Effective mass along ∇x from the ground state's density, in a body-centred tetragonal lattice with space group I4̄2d

In the infinite continuum, H = −∇² + (∇²√ρ)/√ρ has ground state √ρ, where

ρ = 1 − 0.25 C₁
C₁ = cos(2x + y) cos z − cos(2x − y) sin z + cos(x + 2y) sin z + cos(x − 2y) cos z

The coordinates are the phases of the reciprocal basis vectors, in which ∇² = ∂x² + ∂y² + 1.5∂z². For small k along ∇x the lowest band is φ|k|². Bound φ = m/m*, which is also a mean-field condensate's superfluid fraction at this density.

Bounds are rounded outwards (lower ones down, upper ones up). Percentages come from the printed numbers.

For periodic u, the state √ρ exp(iκ(x + u)) has energy κ²J, where J = ⟨ρ|∇(x + u)|²⟩ is a mean over the cell. The best u is exact to order κ², so φ = min J. Subdividing the cell proves 0.37 ≤ ρ ≤ 1.63, so φ ≥ 0.37. By Cauchy–Schwarz, any conserved current also gives a lower bound. A uniform one gives φ ≥ 1/⟨1/ρ⟩ ≥ 0.92, and straight streamlines (Leggett) the mean of each line's harmonic mean, φ ≥ 0.92. At fixed x, ρ averages to 1, so no u(x) improves on φ ≤ 1.

Any u has a residual r = ∇·ρ∇(x + u), and correcting it would lower J by exactly ⟨r (−∇·ρ∇)⁻¹ r⟩. Replacing ρ there by its extremes puts the minimum between J − R/0.37 and J − R/1.63, where R = ⟨r (−∇²)⁻¹ r⟩. These 14 waves are needed, with −∇²f = tf:

wave | t | mean square
f₁ = sin(2x + y) cos z − sin(2x − y) sin z | 6.5 | 1/2
f₂ = sin(x + 2y) sin z + sin(x − 2y) cos z | 6.5 | 1/2
f₃ = cos x sin y sin 2z | 8 | 1/8
f₄ = cos 3x sin y | 10 | 1/4
f₅ = sin 2x sin 2z | 10 | 1/4
f₆ = cos x sin 3y | 10 | 1/4
f₇ = sin 3x cos y cos 2z | 16 | 1/8
f₈ = sin x cos 3y cos 2z | 16 | 1/8
f₉ = sin 4x cos 2y | 20 | 1/4
f₁₀ = sin 2x cos 4y | 20 | 1/4
f₁₁ = sin 4x sin 2z | 22 | 1/4
f₁₂ = cos 3x sin 3y sin 2z | 24 | 1/8
f₁₃ = cos 4x sin 2y cos 2z | 26 | 1/8
f₁₄ = cos 2x sin 4y cos 2z | 26 | 1/8

∇x·∇C₁ = −2 f₁ − f₂. So u = 0 has r = 0.5 f₁ + 0.25 f₂ and R = 0.5²×(1/2)/6.5 + 0.25²×(1/2)/6.5 ≈ 0.02404, giving 0.935 ≤ φ ≤ 0.986. Next vary u in f₁ and f₂.

−∇·(C₁∇f₁) = −2 f₃ − (5/2) f₄ + (5/2) f₆ + 4 f₇ + 4 f₈ + 5 f₉ − (11/2) f₁₁ + 6 f₁₂ + (13/2) f₁₃
−∇·(C₁∇f₂) = 2 f₃ − (5/2) f₄ + (5/2) f₅ − (5/2) f₆ + 4 f₇ − 4 f₈ + 5 f₁₀ + 6 f₁₂ − (13/2) f₁₄

With coefficients c₁ and c₂, J = 1 − 0.5 c₁ − 0.25 c₂ + 3.25 c₁² + 3.25 c₂². Near its minimum, u = 0.077 f₁ + 0.038 f₂ has J ≈ 0.975962 and
r = −0.0005 f₁ + 0.003 f₂ − 0.0195 f₃ − 0.071875 f₄ + 0.02375 f₅ + 0.024375 f₆ + 0.115 f₇ + 0.039 f₈ + 0.09625 f₉ + 0.0475 f₁₀ − 0.105875 f₁₁ + 0.1725 f₁₂ + 0.125125 f₁₃ − 0.06175 f₁₄.
Then R ≈ 0.0007999 (its largest parts being 19% from f₁₂, 16% from f₄ and 16% from f₁₁), so 0.9738 ≤ φ ≤ 0.9755. The best u has the symmetry of ∇x·∇ρ, and all such waves up to a cutoff give:

symmetrized waves in u | J ≤ | φ ≥ | φ ≤ | width/(1 − φ) | time
8 with t ≤ 6.5 | 0.9760 | 0.9737 | 0.9755 | 7.2% | 5 ms
19 with t ≤ 14 | 0.9758 | 0.9740 | 0.9754 | 5.6% | 1 ms
43 with t ≤ 22 | 0.97540 | 0.97461 | 0.97522 | 2.4% | 1 ms
103 with t ≤ 38.5 | 0.975094 | 0.975037 | 0.975081 | 0.18% | 7 ms
227 with t ≤ 64 | 0.9750698 | 0.9750669 | 0.9750691 | 0.0088% | 10 ms
484 with t ≤ 106 | 0.97506852 | 0.97506838 | 0.97506849 | 0.00044% | 37 ms

So 1.02556898 ≤ m*/m ≤ 1.02556910. Second order in ρ − 1 gives 1 − 0.02404, which is provably too high, by about 3.6% of 1 − φ. Along ∇z, φ lies in [0.9850, 0.9851], so that direction is lighter.

Changing the modulation gives:

ρ | second order | certified φ
1 − 0.125 C₁ | 0.9940 | [0.9939, 0.9940]